Necessary and sufficient conditions for the well 1/(r(1 + r²)²) to bind

In the continuum in three dimensions, H = −∇² − g v(r) (ħ = 1, mass ½), with v(r) = 1/(r(1 + r²)²). For angular momenta ℓ = 0, 1, 3, 4, 5, 7 and 8, bound the coupling at which the first bound state appears.

Bounds and their coefficients are rounded outwards (lower bounds down, sufficient couplings up). The table of lower bounds and the errors come from the printed numbers.

With t = ln r and λ = ℓ + ½, a sector binds exactly when some w(t), which stands for √r times the radial function, has ∫(w′² + λ²w²) dt < g∫q w² dt, where q = r²v. Hölder's inequality and the sharp Sobolev inequality on the line then require g^p I(p) ≥ C(2λ)^(2p−1), with I(p) = ∫q^p dt and C = p^p Γ(p)²/((p − 1)^(p−1) Γ(2p)) (Glaser–Martin–Grosse–Thirring). p = 1 is Bargmann's condition.

I(1) = ∫ 1/(1 + r²)² dr = π/4 ≈ 0.785398, so g ≥ 2.5464λ
I(5/4) = ∫ r^(1/4)/(1 + r²)^(5/2) dr ≈ 0.514442, so g ≥ 4.3882λ^(6/5)
I(3/2) = ∫ √r/(1 + r²)³ dr ≈ 0.347100, so g ≥ 5.1706λ^(4/3)
I(2) = ∫ r/(1 + r²)⁴ dr = 1/6 ≈ 0.166667, so g ≥ 5.6568λ^(3/2)
I(3) = ∫ r²/(1 + r²)⁶ dr = 7π/512 ≈ 0.0429515, so g ≥ 5.5138λ^(5/3)
I(4) = ∫ r³/(1 + r²)⁸ dr = 1/84 ≈ 0.0119048, so g ≥ 5.1946λ^(7/4)
I(6) = ∫ r⁵/(1 + r²)¹² dr = 1/990 ≈ 0.00101010, so g ≥ 4.7101λ^(11/6)
p → ∞ is Hardy's bound. q peaks at r ≈ 0.577, where dq/dr = −(3r² − 1)/(1 + r²)³ vanishes, and q ≤ 0.32476 gives g ≥ 3.0791λ².

The resulting lower bounds on g are:
ℓ | p = 1 | 5/4 | 3/2 | 2 | 3 | 4 | 6 | ∞
0 | 1.27 | 1.91 | 2.051 | 1.999 | 1.73 | 1.54 | 1.32 | 0.769
1 | 3.81 | 7.13 | 8.87 | 10.39 | 10.837 | 10.56 | 9.90 | 6.92
3 | 8.91 | 19.7 | 27.4 | 37.0 | 44.4 | 46.52 | 46.82 | 37.7
4 | 11.4 | 26.6 | 38.4 | 53.9 | 67.6 | 72.2 | 74.231 | 62.3
5 | 14.0 | 33.9 | 50.1 | 72.9 | 94.4 | 102.6 | 107.24 | 93.1
7 | 19.0 | 49.2 | 75.9 | 116 | 158 | 176 | 189.3 | 173
8 | 21.6 | 57.2 | 89.6 | 140 | 195 | 219 | 238.2 | 222

As v never rises, the s wave also needs √g ∫√v dr ≥ π/2 (Calogero–Cohn), and ∫√v dr ≈ 2.2214415 gives g ≥ 0.49.

Any trial w gives a sufficient coupling, the left side's integral over the right's. Calogero's has a kink at r = R, and the Sobolev optimizers are smooth.
ℓ = 0: √min(r/R, R/r) with R = 0.51 gives 1/0.40236, or 2.49. √sech(ln(r/0.47)) gives (3π/8)/0.565974, or 2.0816.
ℓ = 1: min(r/R, R/r)^(3/2) with R = 0.55 gives 3/0.19225, or 15.7. sech²(3 ln(r/0.51)/4) gives (24/5)/0.439826, or 10.914.
ℓ = 3: min(r/R, R/r)^(7/2) with R = 0.56 gives 7/0.090208, or 77.6. sech⁵(7 ln(r/0.54)/10) gives (512/33)/0.328951, or 47.17.
ℓ = 4: min(r/R, R/r)^(9/2) with R = 0.56 gives 9/0.070895, or 127.0. sech⁵(9 ln(r/0.55)/10) gives (1536/77)/0.2683174, or 74.345.
ℓ = 5: min(r/R, R/r)^(11/2) with R = 0.58 gives 11/0.058340, or 189. sech⁸(11 ln(r/0.55)/16) gives (32768/1105)/0.274360, or 108.09.
ℓ = 7: min(r/R, R/r)^(15/2) with R = 0.58 gives 15/0.043017, or 349. sech⁸(15 ln(r/0.56)/16) gives (98304/2431)/0.209254, or 193.247.
ℓ = 8: min(r/R, R/r)^(17/2) with R = 0.58 gives 17/0.038011, or 448. sech⁸(17 ln(r/0.56)/16) gives (32768/715)/0.186656, or 245.53.

A validated node count gives the true thresholds, and relative errors are measured from the middle of its interval. The table has them for the better upper bound and for the best finite p above. Its last columns share out the latter's loss, unless that is negligible, between the two inequalities, in the true state (uncertified).
ℓ | between | upper bound's error | p | its error | Hölder's share | Sobolev's
0 | 2.07403 and 2.07404 | 0.36% | 3/2 | 1.1% | 76% | 24%
1 | 10.8887 and 10.8888 | 0.23% | 3 | 0.48% | 70% | 30%
3 | 47.011 and 47.012 | 0.34% | 6 | 0.41% | 58% | 42%
4 | 74.3116 and 74.3117 | 0.045% | 6 | 0.11% | 70% | 30%
5 | 107.770 and 107.771 | 0.30% | 6 | 0.49% | 58% | 42%
7 | 193.1625 and 193.1626 | 0.044% | 6 | 2.0% | 55% | 45%
8 | 245.096 and 245.097 | 0.18% | 6 | 2.8% | 54% | 46%